Raising a lower bound with batches of operators: 8 electrons in 7 orbitals of the molecule C=C(C)O with its C1–C2 bond stretched to 1.85 Å

The molecule C₃H₆O (SMILES C=C(C)O, with its heavy atoms numbered from the left), with its C1–C2 bond stretched from 1.32 to 1.85 Å. Bond lengths in Å: C1–H5, C1–H6 1.07. We keep 8 electrons in 7 localized RHF/6-31G orbitals, and freeze the other 24. Filled in the mean field: 1 = σ(C1–H6), 2 = σ(C1–H5), 3 = σ(C1–C2), 4 = π(C1–C2). Empty: 5 = σ*(C1–C2), 6 = σ*(C1–H6), 7 = σ*(C1–H5).

Let a_p and b_p remove an up and a down electron from orbital p, and E_pq = a_p†a_q + b_p†b_q. Then H = Σ h_pq E_pq + ½ Σ (pq|rs) (E_pq E_rs − δ_qr E_ps) is defined by these rounded integrals, with h_pq = h_qp and (pq|rs) = (qp|rs) = (rs|pq). Any others are set to zero. That can drop small repulsion integrals, apart from their mean field, which we add to h. With that and the rounding, this H is only a model of the active space. Energies are in millihartree.
h11 = −3575, h22 = −3569, h33 = −3362, h44 = −2943, h55 = −3046, h66 = −2648, h77 = −2637, h12 = −146, h13 = −117, h15 = −36, h16 = −455, h17 = 1, h23 = −117, h25 = −35, h26 = 1, h27 = −455, h35 = −382, h36 = 15, h37 = 16, h56 = 9, h57 = 17, h67 = 32
(11|11) = 692, (11|22) = 396, (11|33) = 348, (11|44) = 381, (11|55) = 412, (11|66) = 643, (11|77) = 401, (22|22) = 693, (22|33) = 348, (22|44) = 381, (22|55) = 414, (22|66) = 403, (22|77) = 643, (33|33) = 597, (33|44) = 419, (33|55) = 561, (33|66) = 347, (33|77) = 346, (44|44) = 405, (44|55) = 436, (44|66) = 371, (44|77) = 370, (55|55) = 590, (55|66) = 411, (55|77) = 411, (66|66) = 646, (66|77) = 405, (77|77) = 646
(12|12) = 13, (13|13) = 13, (14|14) = 29, (15|15) = 27, (16|16) = 156, (17|17) = 20, (23|23) = 13, (24|24) = 29, (25|25) = 27, (26|26) = 20, (27|27) = 156, (34|34) = 42, (35|35) = 153, (36|36) = 15, (37|37) = 14, (45|45) = 23, (46|46) = 16, (47|47) = 15, (56|56) = 24, (57|57) = 24, (67|67) = 19
(11|12) = 13, (11|17) = −13, (11|25) = −28, (11|26) = 32, (11|27) = 91, (11|35) = 101, (11|36) = 32, (11|37) = −24, (11|57) = −48, (22|12) = 13, (22|15) = −28, (22|16) = 91, (22|17) = 33, (22|26) = −12, (22|35) = 101, (22|36) = −24, (22|37) = 31, (22|56) = −49, (33|13) = 21, (33|15) = 33, (33|16) = 72, (33|17) = −20, (33|23) = 21, (33|25) = 33, (33|26) = −20, (33|27) = 71, (33|35) = −43, (33|36) = −14, (33|37) = −12, (33|67) = −32, (44|13) = 13, (44|15) = 12, (44|16) = 74, (44|23) = 12, (44|25) = 12, (44|27) = 74, (44|35) = 27, (44|67) = −14, (55|13) = 19, (55|15) = 25, (55|16) = 99, (55|17) = −15, (55|23) = 19, (55|25) = 25, (55|26) = −15, (55|27) = 99, (55|35) = 16, (55|67) = −33, (66|16) = −15, (66|25) = −17, (66|26) = 26, (66|27) = 95, (66|35) = 102, (66|36) = 28, (66|37) = −16, (66|57) = −37, (77|15) = −17, (77|16) = 94, (77|17) = 26, (77|27) = −17, (77|35) = 101, (77|36) = −16, (77|37) = 27, (77|56) = −38
(12|16) = 13, (12|27) = 13, (13|15) = 17, (13|16) = 19, (13|56) = 12, (14|24) = 16, (14|34) = 13, (14|46) = 18, (15|17) = −19, (15|56) = 20, (15|67) = −14, (16|27) = 38, (16|35) = 37, (16|36) = −12, (16|67) = −13, (17|56) = −14, (17|67) = 15, (23|25) = 17, (23|27) = 18, (23|57) = 12, (24|34) = 14, (24|47) = 18, (25|26) = −19, (25|57) = 20, (25|67) = −14, (26|57) = −14, (26|67) = 15, (27|35) = 37, (27|67) = −13, (35|56) = −12, (36|56) = 14, (37|57) = 14

E₀ is the lowest energy of this finite-basis H for 8 electrons with total spin 0. ⟨H⟩ is linear in the moments γ_pq = ⟨E_pq⟩ and Γ(pq|rs) = ⟨E_pq E_rs⟩ − δ_qr γ_ps, the spin-free one- and two-electron reduced density matrices (RDMs). As H is real, we can take the state to be real, with γ_pq = γ_qp and Γ(pq|rs) = Γ(rs|pq) = Γ(qp|sr). Minimizing ⟨H⟩ over all values of the moments that meet a chosen set of necessary conditions is a semidefinite program, and gives a lower bound (the variational 2-RDM method, or bootstrap).

Our operators are the excitations E_pq, the triplet excitations M_pq = √6 b_p†a_q, the singlet pairs S_pq = b_q a_p + b_p a_q, the triplet pairs T_pq = √6 a_q a_p, the hole pairs S† and T†, and c_p = √2 a_p and c†. The square roots only clear fractions. Averaging a state over all directions of its spin leaves γ and Γ unchanged, so we always do so, for trial states too. Then γ and Γ determine the averages of our operators' products.

The N-representability conditions that we impose are:
- Sum rules, two for the number of electrons and one for the total spin: Σ γ_pp = 8, Σ_r Γ(pq|rr) = 7γ_pq and Σ_r Γ(pr|rq) = −2γ_pq.
- Box bounds: 0 ≤ γ_pp ≤ 2, 0 ≤ Γ(pp|qq) ≤ 4, and any other γ is within ±1 and Γ within ±2.
- ⟨A†A⟩ ≥ 0 for each single operator A above.
- The square O†O has ⟨O†O⟩ ≥ 0 for every real combination O of the operators in a chosen basis, so that their moment matrix ⟨A†B⟩ is positive semidefinite. It has a block for each type of operator, and the constant 1 counts as type E. Complete blocks give the P (S, T), Q (S†, T†) and G (E, M) conditions.

This H is small enough to diagonalize, so we do that first. To make a trial state, we take the main kets of the exact lowest state, and optimize and round their amplitudes. This trial state, which we don't normalize, gives an upper bound. In its kets, pq creates the singlet pair a_p†b_q† + a_q†b_p†, and pp creates a_p†b_p†.
ψ = 500|11 22 33 44⟩ − 62|11 22 44 55⟩ − 42|11 33 44 77⟩ − 42|22 33 44 66⟩ − 13|11 22 33 55⟩ − 8|11 27 35 44⟩ − 8|16 22 35 44⟩ − 7|16 27 33 44⟩ + 6|11 22 35 44⟩ − 6|11 33 44 55⟩ + 6|11 44 55 77⟩ − 6|22 33 44 55⟩ + 6|22 44 55 66⟩ + 5|11 33 44 56⟩ + 5|22 33 44 57⟩ − 4|11 22 33 66⟩ − 4|11 22 33 77⟩ − 4|11 33 44 66⟩ − 4|13 22 44 66⟩ − 4|22 33 44 77⟩ + 4|33 44 66 77⟩ − 3|11 22 44 66⟩ − 3|11 23 44 55⟩ − 3|12 33 44 66⟩ − 3|12 33 44 77⟩ − 3|13 22 44 55⟩ − 2|11 22 44 56⟩ + |16 27 44 55⟩
Its energy is U ≈ −15752.075, and its correlation energy, counted from its first ket, is 55. The orbitals hold 1.98, 1.98, 1.97, 2.00, 0.04, 0.02 and 0.02 electrons, each rounded separately. By the gap we mean U minus the lower bound, and by a gain or loss a rise or fall of the lower bound. We also solve with complete blocks beforehand, and use that bound and E₀ to judge our progress and decide when to stop.

We start with these operators in the basis:
Complete blocks: S, S†, T, T†
The bound is then −15874.5.

For a large molecule, one solve for each operator is too slow, so here we add batches of up to 8. A candidate is an operator or small group that would give its block a negative eigenvalue at the minimizer, and its square is that of the lowest eigenvector. In each round we shortlist up to 80 candidates, by cheap estimates that use ψ. Choices are made before rounding, and ties or very near ties are broken arbitrarily. Gains, losses and computed bounds follow from the rounded gaps, so a very small gain or loss shows as zero. Moments, matrix entries, weights and other diagnostics are each rounded from unrounded values, so they can disagree in the last digits, or show as zero when small. Numbers are computed in floating point unless they are called proved. Proved bounds are rounded outwards, and the windows between them come from the printed numbers, as do percentages. By the minimizer we mean the optimal moments, taken near their analytic centre if they aren't unique.

If a square averages to −v at the minimizer, forcing it up to zero should raise the bound by about kv²/2, where k is its stiffness. A new operator often gains more than that, since it allows other squares too. One extra solve gives the stiffness of every square: 1/k = gᵀ(∇²Φ)⁻¹g, where g is the gradient of that average with respect to the independent moments, and Φ = −μ Σ log det is the interior-point solver's barrier, summed over the blocks and scalar inequalities, at the central path's point with μ = gap/200.

Candidates can overlap, if they push the minimizer the same way. With C_ij = g_iᵀ(∇²Φ)⁻¹g_j, the overlap of two is C_ij/√(C_ii C_jj), and a batch's joint estimate is the maximum of w·v − wᵀCw/2 over weights w ≥ 0. We fill batches in several ways: by violation per operator, by estimate per operator, by whatever adds most to the joint estimate per operator, and by estimate within each of the two most promising blocks, if that gives a full batch that is new. To offset the factors √6, we divide the violations in blocks M, T and T† by 3 before comparing them. We then solve again for each batch and keep the best. The gains of single candidates and pairs are shown only for comparison, and the pairs are mostly those with the lowest and highest overlaps.

The dual solution is a certificate: it writes ⟨H⟩ as the bound plus nonnegative terms, such as weighted squares. A term's slack is its value in ψ, so the slacks add up to the gap and show where the bound, or ψ, falls short. In a tight certificate, an operator's square can therefore have a large weight only if the operator nearly annihilates ψ. A certificate's split into squares isn't unique, so squares that we quote in different places can come from different splits.

Round 1. The gap is 122.4.
Terms with most slack, taking at most one from each block: the square of T12† + 0.46 T13† − 0.39 T27† − 0.39 T23† + … with weight 42 has 13; the square of T56 + 0.91 T67 − 0.8 T57 + 0.41 T36 + … with weight 24 has 10; the square of S22† + 0.97 S11† − 0.57 S16† − 0.54 S27† + … with weight 56 has 10.
The candidates in any of the batches:
add | lowest eigenvector of the enlarged matrix | eigenvalue −v | eigenvector's square in ψ | k | kv²/2 | gain
E16, E35, E53, E72 | 0.7 E16 + 0.5 E35 + 0.4 E72 + 0.3 E53 | −0.59 | 0.29 | 230 | 40 | 70.0
E27, E61 | 0.9 E27 + 0.3 E61 | −0.18 | 0.19 | 400 | 6.5 | 13.7
M13, M22 | 0.7 M22 + 0.7 M13 | −0.050 | 0.025 | 120 | 0.2 | 1.1
M21, M23 | 0.7 M21 + 0.7 M23 | −0.053 | 0.048 | 82 | 0.1 | 1.0
M22, M31 | 0.7 M22 + 0.7 M31 | −0.048 | 0.046 | 110 | 0.1 | 1.1
M56, M65, M66, M77 | 0.6 M56 + 0.5 M65 + 0.5 M77 − 0.4 M66 | −0.11 | 0.037 | 42 | 0.3 | 1.8
Some pairs of them:
one | other | overlap | gain from both
E16, E35, E53, E72 | E27, E61 | 0.54 | 101.2
E16, E35, E53, E72 | M22, M31 | −0.11 | 70.0
M13, M22 | M56, M65, M66, M77 | 0.40 | 1.8
M22, M31 | M56, M65, M66, M77 | 0.40 | 1.8
The batches:
filled by | candidates | sum of estimates | joint estimate | gain
most violated | E16, E35, E53, E72; E27, E61; M21, M23 | 46.6 | 40 | 101.2
highest estimates | E16, E35, E53, E72; E27, E61; M13, M22 | 46.7 | 41 | 101.4
best joint estimate | E16, E35, E53, E72; M22, M31; E27, E61 | 46.6 | 41 | 101.3
block M only | M13, M22; M56, M65, M66, M77; M21, M23 | 0.6 | 0.3 | 2.5
We keep E16, E27, E35, E53, E61, E72, M13 and M22. To see why E27 and E72 go together, note that E27|11 33 44 77⟩ = E72|11 22 33 44⟩. These kets have amplitudes −42 and 500 in ψ, so they cancel in E27 + 0.084 E72. Its square averages to 0.0037 in ψ, against 0.018 for E27 alone. The new certificate has E72 in the square of E27 + 0.7 E16 + 0.68 E35 + 0.18 E72 + …, with weight 151, and its cross terms with E72 supply 37 of the coefficient 76 of Γ(16|27) in ⟨H⟩.

Round 2. The gap is 21.03.
Slack in each block or other part of the certificate, leaving out any that rounds to zero: single operators 0.2, E 2.5, M 0.2, S 5.3, S† 6.6, T 1.6, T† 4.6.
Terms with most slack: the square of S22† + 0.97 S11† + 0.29 S33† − 0.22 S16† + … with weight 65 has 2.5; the square of E16 + 0.97 E27 + 0.94 E35 + 0.22 E53 + … with weight 111 has 2.2; the square of S66 + 0.9 S55 + 0.87 S77 − 0.28 S35 + … with weight 30 has 1.8.
The candidates in any of the batches:
add | eigenvector | −v | in ψ | k | kv²/2 | gain
1 | E35 + 0.1 E53 + 0.09 E27 − 0.1 + … | −0.0093 | 0.0081 | 11000 | 0.48 | 0.71
E11 | E35 + 0.2 E53 + 0.1 E27 − 0.05 E11 + … | −0.011 | 0.010 | 8100 | 0.49 | 0.83
E12 | 0.9 E35 − 0.4 E12 + 0.1 E53 − 0.1 E27 + … | −0.0048 | 0.0041 | 3600 | 0.04 | 0.13
E22 | E35 + 0.2 E53 + 0.09 E27 − 0.05 E22 + … | −0.012 | 0.010 | 7800 | 0.56 | 0.86
E33 | 0.9 E35 + 0.3 E27 + 0.2 E16 − 0.05 E33 + … | −0.011 | 0.011 | 8000 | 0.48 | 0.86
E37 | 0.6 E37 + 0.5 E27 − 0.5 E16 − 0.3 E35 + … | −0.013 | 0.0005 | 1800 | 0.15 | 0.61
E44 | E35 + 0.2 E53 + 0.1 E16 − 0.05 E44 + … | −0.010 | 0.010 | 9300 | 0.47 | 0.76
E55 | 0.7 E27 + 0.6 E16 + 0.3 E55 + 0.1 E72 + … | −0.018 | 0.013 | 1200 | 0.19 | 0.89
E56 | 0.8 E27 + 0.5 E56 − 0.2 E16 − 0.1 E35 + … | −0.017 | 0.0069 | 1900 | 0.27 | 0.85
E57 | 0.8 E16 + 0.5 E57 − 0.2 E27 + 0.09 E61 + … | −0.016 | 0.0062 | 1900 | 0.24 | 0.76
E65 | 0.8 E27 + 0.5 E65 − 0.4 E35 + 0.07 E72 + … | −0.025 | 0.0093 | 990 | 0.31 | 0.96
E67 | 0.7 E67 + 0.7 E35 − 0.2 E27 + 0.09 E53 + … | −0.026 | 0.0086 | 970 | 0.33 | 0.56
E75 | 0.9 E16 + 0.4 E75 − 0.1 E35 + 0.1 E61 + … | −0.020 | 0.0090 | 950 | 0.19 | 0.64
E76 | 0.7 E76 + 0.6 E35 − 0.3 E16 + 0.09 E53 + … | −0.019 | 0.0093 | 1100 | 0.20 | 0.50
M11 | 0.8 M11 + 0.6 M22 − 0.1 M13 | −0.012 | 0.0055 | 720 | 0.05 | 0.19
M36, M37, M56, M57 | 0.6 M37 + 0.5 M36 − 0.4 M57 − 0.4 M56 + … | −0.068 | 0.019 | 160 | 0.37 | 0.69
M65 | 0.9 M22 + 0.3 M13 + 0.2 M65 | −0.0057 | 0.011 | 1200 | 0.02 | 0.14
M66, M77 | 0.6 M77 − 0.6 M66 + 0.3 M13 + 0.3 M22 | −0.037 | 0.0087 | 500 | 0.34 | 0.61
Some pairs of them:
one | other | overlap | gain from both
1 | E33 | 0.97 | 2.01
1 | E44 | 0.98 | 1.25
E33 | E57 | −0.03 | 1.64
E65 | E75 | −0.25 | 1.63
The batches:
filled by | candidates | sum of estimates | joint estimate | gain
most violated | E67; E65; E75; E76; E55; E56; E57; E37 | 1.88 | 1.5 | 3.64
highest estimates | E22; E11; E33; E44; 1; E67; E65; E56 | 3.39 | 1.4 | 4.19
best joint estimate | E22; E67; E56; E75; E65; E57; E12; E76 | 2.14 | 2.0 | 3.88
block M only | M66, M77; M36, M37, M56, M57; M11; M65 | 0.78 | 0.62 | 1.80
We keep the constant, E11, E22, E33, E44, E56, E65 and E67. The new certificate has E44 in the square of E16 + 0.91 E35 − 0.22 E44 + 0.7 + …, with weight 145.

Round 3. The gap is 16.84.
The candidates in any of the batches:
add | eigenvector | −v | in ψ | k | kv²/2 | gain
E15 | 0.7 E15 − 0.6 E67 − 0.2 E22 + 0.2 E27 + … | −0.018 | 0.011 | 1300 | 0.21 | 0.31
E17 | 0.8 E17 − 0.4 E65 + 0.3 E27 − 0.2 E16 + … | −0.013 | 0.0080 | 860 | 0.07 | 0.19
E23 | 0.8 E16 − 0.5 E23 + 0.1 E27 + 0.1 + … | −0.0072 | 0.0062 | 2100 | 0.05 | 0.19
E25 | 0.6 E25 − 0.5 E67 + 0.3 E16 + 0.3 E35 + … | −0.010 | 0.010 | 1300 | 0.07 | 0.12
E26 | 0.7 E26 + 0.5 E16 + 0.3 E67 − 0.3 E33 + … | −0.0086 | 0.0086 | 1900 | 0.07 | 0.20
E36 | 0.7 E36 − 0.5 E35 + 0.3 E56 − 0.3 E22 + … | −0.013 | 0.0068 | 1600 | 0.14 | 0.26
E37 | 0.7 E37 − 0.4 E67 + 0.3 E27 − 0.3 E35 + … | −0.013 | 0.0066 | 1700 | 0.14 | 0.28
E57 | 0.8 E16 + 0.5 E57 + 0.2 E67 − 0.2 E27 + … | −0.013 | 0.0072 | 1600 | 0.14 | 0.28
E75 | 0.9 E16 + 0.4 E75 − 0.3 E35 + 0.1 E67 + … | −0.012 | 0.0072 | 1300 | 0.09 | 0.25
M11, M32, M57 | 0.8 M11 + 0.4 M57 + 0.2 M32 + 0.2 M22 + … | −0.020 | 0.014 | 920 | 0.18 | 0.40
M11, M57 | 0.9 M11 + 0.3 M57 − 0.2 M13 + 0.2 M22 | −0.013 | 0.011 | 1300 | 0.11 | 0.30
M16 | M22 + 0.2 M16 + 0.09 M13 | −0.0044 | 0.0082 | 1400 | 0.01 | 0.09
M55, M56, M65 | 0.6 M22 + 0.5 M56 − 0.5 M55 + 0.3 M65 + … | −0.032 | 0.023 | 280 | 0.14 | 0.31
M77 | 0.7 M22 + 0.7 M77 + 0.2 M13 | −0.0095 | 0.0028 | 1200 | 0.05 | 0.17
Some pairs of them:
one | other | overlap | gain from both
E17 | E75 | 0.39 | 0.45
E25 | E26 | −0.01 | 0.40
E37 | M55, M56, M65 | −0.15 | 0.70
M16 | M77 | 0.49 | 0.26
The batches:
filled by | candidates | sum of estimates | joint estimate | gain
most violated | E15; E57; E37; E17; E36; E75; E25; E26 | 0.93 | 0.70 | 2.78
highest estimates | E15; E37; E57; E36; E75; E17; E25; E26 | 0.93 | 0.70 | 2.78
best joint estimate | E15; E37; E36; M77; M11, M57; E75; E23 | 0.79 | 0.87 | 2.24
block M only | M11, M32, M57; M77; M55, M56, M65; M16 | 0.38 | 0.40 | 1.41
We keep E15, E17, E25, E26, E36, E37, E57 and E75. Since E75 takes an electron from the nearly empty σ*(C1–C2), it nearly annihilates ψ, and its square averages to only 0.035 there. The new certificate has E75 in the square of E35 − 0.56 E16 − 0.38 E27 − 0.28 E25 − 0.17 E75 + …, with weight 71, and its cross terms with E75 supply 6.6 of the coefficient 40 of Γ(25|57) in ⟨H⟩.

Round 4. The gap is 14.06.
Slack by part: single operators 0.3, E 2.9, M 0.3, S 3.6, S† 4.3, T 0.5, T† 2.2.
Terms with most slack: the square of E27 + 0.99 E16 + 0.83 E35 + 0.69 + … with weight 136 has 1.5; the square of S11† + 0.98 S22† + 0.32 S33† − 0.25 S16† + … with weight 67 has 1.5; the square of S66 + 0.92 S55 + 0.9 S77 − 0.35 S27 + … with weight 28 has 1.1.
The off-diagonal moments that lower the minimizer's energy most, relative to ψ, are Γ(16|16) = −0.197 (−0.166 in ψ; coefficient 156 in ⟨H⟩, counting every term with this moment), Γ(27|27) = −0.197 (−0.166 in ψ; coefficient 156 in ⟨H⟩) and Γ(35|35) = −0.262 (−0.244 in ψ; coefficient 153 in ⟨H⟩).
The candidates in any of the batches:
add | eigenvector | −v | in ψ | k | kv²/2 | gain
E13 | 0.7 E13 + 0.5 E17 + 0.3 E36 + 0.3 E65 + … | −0.011 | 0.0086 | 1600 | 0.10 | 0.28
E23 | 0.6 E23 + 0.3 E75 + 0.3 E37 − 0.3 E16 + … | −0.0087 | 0.0090 | 2000 | 0.08 | 0.19
E32 | 0.7 E57 + 0.5 E32 + 0.3 E37 − 0.2 E16 + … | −0.0066 | 0.012 | 1900 | 0.04 | 0.09
E51 | 0.6 E36 + 0.6 E17 − 0.3 E15 − 0.06 E51 + … | −0.0063 | 0.0061 | 5500 | 0.11 | 0.21
E52 | 0.6 E37 + 0.5 E26 − 0.3 E25 − 0.06 E52 + … | −0.0076 | 0.0067 | 4400 | 0.13 | 0.19
E55 | 0.3 E33 + 0.3 E36 + 0.3 E55 − 0.3 E67 + … | −0.0095 | 0.0046 | 5500 | 0.25 | 1.40
E63 | 0.5 E16 + 0.5 E15 − 0.4 E17 − 0.05 E63 + … | −0.0045 | 0.0048 | 7200 | 0.07 | 0.28
E66 | 0.5 E11 − 0.4 E25 + 0.4 E66 + 0.4 E35 + … | −0.0077 | 0.0034 | 6600 | 0.20 | 0.69
E71 | 0.5 E26 − 0.5 E17 + 0.5 E15 − 0.05 E71 + … | −0.0045 | 0.0049 | 10000 | 0.10 | 0.22
E76 | 0.7 E76 − 0.4 E36 − 0.4 E25 − 0.3 E67 + … | −0.012 | 0.0089 | 1800 | 0.13 | 0.25
E77 | 0.4 E22 − 0.4 E36 + 0.4 E77 + 0.3 E35 + … | −0.0093 | 0.0029 | 6600 | 0.29 | 0.87
M11, M57 | 0.8 M11 + 0.4 M22 + 0.3 M57 − 0.2 M13 | −0.010 | 0.010 | 1900 | 0.10 | 0.22
M16 | M22 + 0.2 M16 + 0.07 M13 | −0.0041 | 0.0082 | 2200 | 0.02 | 0.10
M21 | M22 − 0.2 M21 + 0.1 M13 | −0.0021 | 0.0067 | 2200 | <0.01 | 0.06
M33, M55 | 0.7 M33 + 0.5 M55 − 0.5 M22 + … | −0.016 | 0.0025 | 680 | 0.09 | 0.14
M66 | 0.7 M66 − 0.7 M22 − 0.09 M13 | −0.0024 | 0.0063 | 760 | <0.01 | 0.01
M77 | 0.7 M22 + 0.7 M77 + 0.1 M13 | −0.0094 | 0.0014 | 1600 | 0.07 | 0.19
Some pairs of them:
one | other | overlap | gain from both
E77 | M11, M57 | −0.03 | 1.09
E77 | M77 | −0.41 | 1.28
M16 | M21 | 0.73 | 0.17
M21 | M77 | 0.54 | 0.27
The batches:
filled by | candidates | sum of estimates | joint estimate | gain
most violated | E76; E13; E55; E77; E23; E66; E52; E32 | 1.22 | 1.0 | 3.69
highest estimates | E77; E55; E66; E76; E52; E51; E71; E13 | 1.31 | 1.0 | 3.72
best joint estimate | E77; M77; E66; E55; E71; E76; E63; E52 | 1.24 | 1.4 | 4.27
block M only | M77; M11, M57; M33, M55; M16; M21; M66 | 0.28 | 0.20 | 1.07
We keep E52, E55, E63, E66, E71, E76, E77 and M77.

Round 5. The gap is 9.79.
The candidates in any of the batches:
add | eigenvector | −v | in ψ | k | kv²/2 | gain
E12 | 0.5 E12 − 0.4 E36 + 0.3 E56 − 0.3 E57 + … | −0.0043 | 0.0084 | 3100 | 0.03 | 0.07
E13 | 0.6 E13 + 0.5 E65 − 0.3 E56 + 0.3 E16 + … | −0.0078 | 0.011 | 1900 | 0.06 | 0.11
E21 | 0.5 E21 + 0.5 E36 − 0.5 E56 − 0.3 E37 + … | −0.0047 | 0.0093 | 1800 | 0.02 | 0.05
E23 | 0.7 E23 + 0.5 E75 − 0.4 E16 + 0.2 E25 + … | −0.017 | 0.011 | 1300 | 0.19 | 0.28
E31 | 0.8 E56 + 0.5 E31 − 0.2 E65 + 0.1 E67 + … | −0.010 | 0.012 | 2200 | 0.11 | 0.20
E32 | 0.7 E57 + 0.6 E32 + 0.2 E76 − 0.2 E75 + … | −0.015 | 0.014 | 1900 | 0.21 | 0.31
E51 | 0.6 E36 + 0.5 E17 − 0.4 E15 − 0.05 E51 + … | −0.0043 | 0.0043 | 8400 | 0.08 | 0.17
E62 | 0.5 E25 − 0.5 E26 + 0.3 E17 − 0.04 E62 + … | −0.0029 | 0.0052 | 21000 | 0.09 | 0.22
M11, M66 | 0.7 M66 + 0.6 M11 + 0.2 M22 − 0.1 M13 + … | −0.015 | 0.0011 | 3400 | 0.38 | 0.83
M12 | 0.9 M22 + 0.4 M77 + 0.1 M12 + 0.08 M13 | −0.00084 | 0.0023 | 25000 | 0.01 | 0.03
M16, M27, M35, M53 | 0.8 M35 − 0.4 M27 − 0.3 M16 − 0.2 M22 + … | −0.047 | 0.013 | 370 | 0.41 | 0.62
M33, M55 | 0.7 M33 + 0.7 M55 − 0.2 M22 + 0.05 M77 + … | −0.018 | 0.0012 | 1300 | 0.21 | 0.42
M35, M53 | 0.9 M35 − 0.3 M22 − 0.1 M53 − 0.09 M77 + … | −0.015 | 0.0014 | 1200 | 0.14 | 0.20
Some pairs of them:
one | other | overlap | gain from both
E12 | M12 | −0.16 | 0.15
E13 | E62 | 0.00 | 0.33
E23 | E32 | 0.61 | 0.45
M33, M55 | M35, M53 | 0.59 | 0.53
The batches:
filled by | candidates | sum of estimates | joint estimate | gain
most violated | E23; E32; E31; E13; E21; E12; E51; E62 | 0.79 | 0.56 | 1.44
highest estimates | E32; E23; M11, M66; M16, M27, M35, M53 | 1.19 | 0.85 | 1.75
best joint estimate | E32; M11, M66; E31; E62; M35, M53; M12 | 0.94 | 1.0 | 1.87
block M only | M11, M66; M16, M27, M35, M53; M33, M55 | 1.00 | 0.83 | 1.51
We keep E31, E32, E62, M11, M12, M35, M53 and M66.

Round 6. The gap is 7.92.
Slack by part: E 3.3, M 0.3, S 1.1, S† 2.0, T 0.3, T† 0.9.
Terms with most slack: the square of S11† + 0.64 S22† + 0.4 S44† + 0.31 S33† + … with weight 83 has 0.8; the square of E22 + 0.88 E77 + 0.57 E57 − 0.8 + … with weight 58 has 0.8.
The candidates in any of the batches:
add | eigenvector | −v | in ψ | k | kv²/2 | gain
E12 | 0.6 E37 + 0.5 E12 − 0.3 E36 − 0.2 E17 + … | −0.0085 | 0.0081 | 1200 | 0.04 | 0.14
E13 | 0.6 E27 − 0.6 E13 − 0.3 E65 + 0.2 E31 + … | −0.014 | 0.0063 | 1100 | 0.11 | 0.24
E21 | 0.5 E21 + 0.5 E36 − 0.4 E37 − 0.3 E56 + … | −0.0062 | 0.010 | 1800 | 0.03 | 0.10
E23 | 0.6 E23 − 0.6 E16 + 0.2 E75 + 0.2 E27 + … | −0.014 | 0.0068 | 1200 | 0.12 | 0.23
E51 | 0.6 E17 + 0.5 E37 − 0.5 E15 − 0.06 E51 + … | −0.0049 | 0.0061 | 5100 | 0.06 | 0.23
M16 | 0.7 M35 − 0.5 M22 − 0.3 M16 − 0.3 M66 + … | −0.0052 | 0.0058 | 2000 | 0.03 | 0.09
M17 | 0.7 M35 − 0.6 M17 − 0.2 M13 − 0.1 M53 + … | −0.016 | 0.0052 | 340 | 0.04 | 0.05
M21 | 0.7 M11 + 0.5 M35 + 0.3 M21 − 0.3 M22 + … | −0.0059 | 0.0072 | 2800 | 0.05 | 0.18
M27 | 0.7 M35 − 0.6 M11 − 0.3 M27 − 0.2 M77 + … | −0.0066 | 0.0068 | 1700 | 0.04 | 0.10
M32 | 0.7 M11 + 0.6 M22 + 0.3 M77 + 0.2 M32 + … | −0.0018 | 0.0030 | 22000 | 0.04 | 0.11
M33 | 0.7 M33 + 0.4 M11 + 0.4 M35 − 0.3 M77 + … | −0.0095 | 0.0066 | 940 | 0.04 | 0.05
M36 | 0.6 M11 − 0.5 M35 + 0.4 M66 − 0.3 M36 + … | −0.0031 | 0.0018 | 4700 | 0.02 | 0.09
M55 | 0.7 M55 − 0.4 M11 + 0.4 M77 + 0.3 M66 + … | −0.015 | 0.0084 | 760 | 0.09 | 0.08
Some pairs of them:
one | other | overlap | gain from both
E12 | E13 | 0.73 | 0.36
E12 | E23 | 0.00 | 0.35
E21 | E23 | 0.68 | 0.31
M17 | M27 | −0.10 | 0.20
The batches:
filled by | candidates | sum of estimates | joint estimate | gain
most violated | E23; E13; E12; E21; M17; M55; E51; M33 | 0.53 | 0.32 | 0.96
highest estimates | E23; E13; M55; E51; M21; E12; M33; M17 | 0.55 | 0.34 | 1.07
best joint estimate | E23; E13; M55; E51; M32; M21; M27; M17 | 0.55 | 0.36 | 1.03
block M only | M55; M21; M33; M17; M27; M32; M16; M36 | 0.35 | 0.24 | 0.69
We keep E12, E13, E23, E51, M17, M21, M33 and M55.

Round 7. The gap is 6.85.
Off the diagonal, the energy is lowered most by Γ(27|27) = −0.180 (−0.166 in ψ; coefficient 156 in ⟨H⟩), Γ(35|35) = −0.257 (−0.244 in ψ; coefficient 153 in ⟨H⟩) and Γ(16|16) = −0.179 (−0.166 in ψ; coefficient 156 in ⟨H⟩).
The candidates in any of the batches:
add | eigenvector | −v | in ψ | k | kv²/2 | gain
E21 | 0.5 E26 − 0.4 E21 − 0.3 E76 + 0.3 E67 + … | −0.0026 | 0.0050 | 10000 | 0.03 | 0.12
E46, E47 | 0.7 E46 − 0.7 E47 | −0.0040 | 0.00012 | 2800 | 0.02 | 0.03
E73 | 0.6 E25 − 0.4 E26 + 0.3 E33 − 0.023 E73 + … | −0.00078 | 0.0040 | 30000 | 0.01 | 0.04
M16, M27, M72 | 0.7 M27 − 0.4 M55 − 0.4 M35 + 0.2 M16 + … | −0.021 | 0.0070 | 410 | 0.09 | 0.23
M27, M72 | 0.7 M27 − 0.5 M35 − 0.4 M55 + 0.3 M11 + … | −0.017 | 0.0044 | 410 | 0.06 | 0.15
M32 | 0.7 M22 − 0.5 M33 − 0.3 M55 + 0.1 M32 + … | −0.0018 | 0.0030 | 11000 | 0.02 | 0.07
M36 | 0.7 M35 + 0.4 M33 − 0.3 M66 + 0.3 M36 + … | −0.0016 | 0.0017 | 5000 | 0.01 | 0.03
M37 | 0.7 M35 − 0.4 M77 − 0.4 M22 + 0.2 M37 + … | −0.0016 | 0.0021 | 5100 | 0.01 | 0.04
M44, M67, M76 | 0.6 M44 + 0.4 M67 + 0.4 M76 + 0.3 M12 + … | −0.012 | 0.013 | 420 | 0.03 | 0.15
M65 | 0.6 M11 − 0.4 M22 − 0.4 M77 − 0.1 M65 + … | −0.00072 | 0.0020 | 23000 | 0.01 | 0.03
M67 | 0.5 M66 + 0.5 M11 − 0.3 M22 − 0.2 M67 + … | −0.0018 | 0.0034 | 10000 | 0.02 | 0.09
M76 | 0.5 M22 + 0.4 M77 + 0.4 M33 − 0.2 M76 + … | −0.0014 | 0.0027 | 11000 | 0.01 | 0.07
Some pairs of them:
one | other | overlap | gain from both
E46, E47 | M44, M67, M76 | 0.67 | 0.15
E73 | M27, M72 | 0.44 | 0.18
E73 | M37 | −0.05 | 0.09
M67 | M76 | 0.01 | 0.15
The batches:
filled by | candidates | sum of estimates | joint estimate | gain
most violated | M27, M72; E21; E46, E47; M44, M67, M76 | 0.14 | 0.12 | 0.44
highest estimates | E21; M16, M27, M72; M32; M67; M76; E73 | 0.18 | 0.16 | 0.66
best joint estimate | E21; M16, M27, M72; M32; M67; M76; M65 | 0.18 | 0.16 | 0.70
block M only | M16, M27, M72; M32; M67; M76; M36; M37 | 0.16 | 0.13 | 0.48
We keep E21, M16, M27, M32, M65, M67, M72 and M76. Since E21 puts an electron into the nearly full σ(C1–H5), it nearly annihilates ψ, and its square averages to only 0.016 there. The new certificate has E21 in the square of E11 + 0.97 E66 − 0.79 E22 + 0.36 E21 − 0.37 + …, with weight 55, and its cross terms with E21 supply −46 of the coefficient −292 of γ12 in ⟨H⟩.

With 56 operators added, the bound is −15758.23 and the gap is 6.15. We stop here, because little is left to gain in this way.

To judge what completing one block would gain, we can add up kv²/2 over the negative eigenvectors that it would have at the last minimizer:
block | lowest eigenvalue | Σ kv²/2 | gain
E | −0.0026 | 0.02 | 0.08
M | −0.024 | 0.30 | 0.65
Completing every block, which gives all of P, Q and G, would leave a gap of 5.46. Adding the T1 and T2 conditions as well, ⟨O†O + OO†⟩ ≥ 0 for every cubic O, would leave 0.753.

The sum-of-squares certificate for the conditions that we chose, rounded to rational numbers and verified in exact arithmetic, proves E₀ ≥ −15758.23. These are some of its main squares:
weight | operator | slack
416 | E16 − 0.22 E66 − 0.2 E11 + 0.23 + … | 0.3
408 | E27 − 0.21 E77 − 0.18 E22 + 0.15 + … | 0.3
313 | E35 + 0.22 E66 + 0.21 E77 − 0.74 + … | 0.2
158 | S22† + 0.13 S27† + 0.09 S77† + 0.09 S12† + … | 0.5
154 | S11† − 0.12 S13† + 0.09 S66† + 0.09 S12† + … | 0.4
138 | E22 + 0.93 E77 − 0.28 E15 − 1.36 + … | 0.6
The sum E11 + E66 counts the electrons in σ(C1–H6) and σ*(C1–H6) together, and that number fluctuates much less than its parts: its variance is 0.0028 in ψ, against 0.031 for E66 alone.

With the trial state, we have proved −15758.23 ≤ E₀ ≤ −15752.07, a window of 6.16, or 11% of ψ's correlation energy. Our earlier diagonalization gave E₀ ≈ −15752.74, so the lower bound is off by 5.49 and the upper by 0.67.